Bosons at fillings 1, 3/2 and 20 of the lowest Landau level, with Yukawa repulsion and a contact force

Spinless bosons on the infinite plane are confined to the lowest Landau level, with ν particles per flux quantum. Lengths are in magnetic lengths. The pair potential is v(r) = 2 exp(−1.5r)/r, with transform v̂(k) = 2 × 2π/√(k² + 2.25). A contact force adds the pseudopotential V₀ = 1. We bound ε, the least interaction energy per particle less the uniform mean field, in this projected model.

Bounds are rounded outwards: lower ones and their terms down, and upper ones (the trial states' energies) up. Gaps and percentages come from the printed numbers.

The guiding centres Rⱼ have a structure factor s = ⟨|Σⱼ exp(ik·Rⱼ)|²⟩/N ≥ 0, averaged over angles and without the mean density's peak. Write x = k² and [f] = ∫s f exp(−x/2) dx. A particle has on average aₘ = 2ν − 2(−1)ᵐ + [Lₘ] ≥ 0 partners of relative angular momentum m, with Laguerre's Lₘ(x). The statistics make aₘ = 0 for odd m. With U = 1 + v̂/(4π), ε = ε₀ + [U]/2, where ε₀ = −½∫U exp(−x/2) dx = −1.516, rounded down. Since s ≥ 0, any W ≤ U has [W] ≤ [U]. A certificate is a W whose moment the constraints bound from below. Interval arithmetic proves each inequality for all x > 0.

ν = 1.
W = −0.23L₁ + 0.03L₃ = −0.2 + 0.14x + 0.09x²/2 − 0.03x³/6 ≤ U

x | 0.5 | 1 | 2 | 4 | 7.4 | 10 | 15
U | 1.603 | 1.555 | 1.485 | 1.400 | 1.322 | 1.286 | 1.241
W | −0.119 | −0.020 | 0.220 | 0.760 | 1.274 | 0.700 | −4.850

So [W] = 0.4 + 0.4ν, and ε ≥ −1.516 + 0.400 = −1.116.

ν = 3/2. Use the same certificate.

So [W] = 0.4 + 0.4ν, and ε ≥ −1.516 + 0.500 = −1.016.

ν = 20. Use the same certificate.

So [W] = 0.4 + 0.4ν, and ε ≥ −1.516 + 4.200 = 2.684.

From above, a condensate with one vortex in each cell of area 2π has ε = νΣU(G²) exp(−G²/2), over nonzero reciprocal vectors. The triangular lattice's first shells, of six each, have G² = 4π/√3 times 1, 3 and 4, where U = 1.324, 1.204 and 1.179. The table sums all shells, unrounded. Laughlin's 1/p state has aₘ = 0 for m < p, so its energy is at most the largest that the constraints then allow.

State | ν = 1 | ν = 3/2 | ν = 20
triangular vortex lattice | 0.22 | 0.32 | 4.23
square vortex lattice | 0.25 | 0.37 | 4.83
domains of Laughlin's 1/2 and a vortex lattice | 0.30 (lattice at ν = 5/4) | 0.58 (lattice at ν = 7/4) | –

Optimized lower bounds follow, first from the pair constraints up to a given m, and last with one group of them left out.

Constraints | ν = 1 | ν = 3/2 | ν = 20 | Time
s ≥ 0 alone | −1.52 | −1.52 | −1.52 | –
m ≤ 1 | −1.52 | −1.52 | −1.52 | 0.02 s
m ≤ 3 | −1.11 | −1.00 | 2.84 | 0.04 s
m ≤ 5 | −1.05 | −0.95 | 2.95 | 0.04 s
m ≤ 7 | −1.05 | −0.95 | 2.95 | 0.06 s
m ≤ 11 | −1.04 | −0.94 | 2.96 | 0.08 s
m ≤ 15 | −1.04 | −0.94 | 2.96 | 0.1 s
m ≤ 19 | −1.04 | −0.94 | 2.96 | 0.1 s
m ≤ 19 without the statistics' zeros | −1.52 | −1.52 | −1.52 | –
m ≤ 19 without aₘ ≥ 0 | −1.10 | −0.99 | 2.92 | –

With gaps relative to |ε₀|:
At ν = 1, −1.04 ≤ ε ≤ 0.22 (83%).
At ν = 3/2, −0.94 ≤ ε ≤ 0.32 (83%).
At ν = 20, 2.96 ≤ ε ≤ 4.23 (84%).

The first amplitudes at the relaxations' optima are uncertified, and 0 means under 0.0005.

m | 0 | 2 | 4 | 6
pseudopotential Vₘ | 1.57 | 0.0178 | 0.00260 | 0.000595
ν = 1: aₘ with pair constraints | 0.72 | 7.38 | 0 | 4.36
in the best trial state | 2.32 | 6.13 | 0 | 8.57
ν = 3/2: aₘ with pair constraints | 1.87 | 10.47 | 0 | 8.32
in the best trial state | 3.48 | 9.20 | 0 | 12.86
ν = 20: aₘ with pair constraints | 44.77 | 123.97 | 0 | 165.88
in the best trial state | 46.38 | 122.63 | 0 | 171.42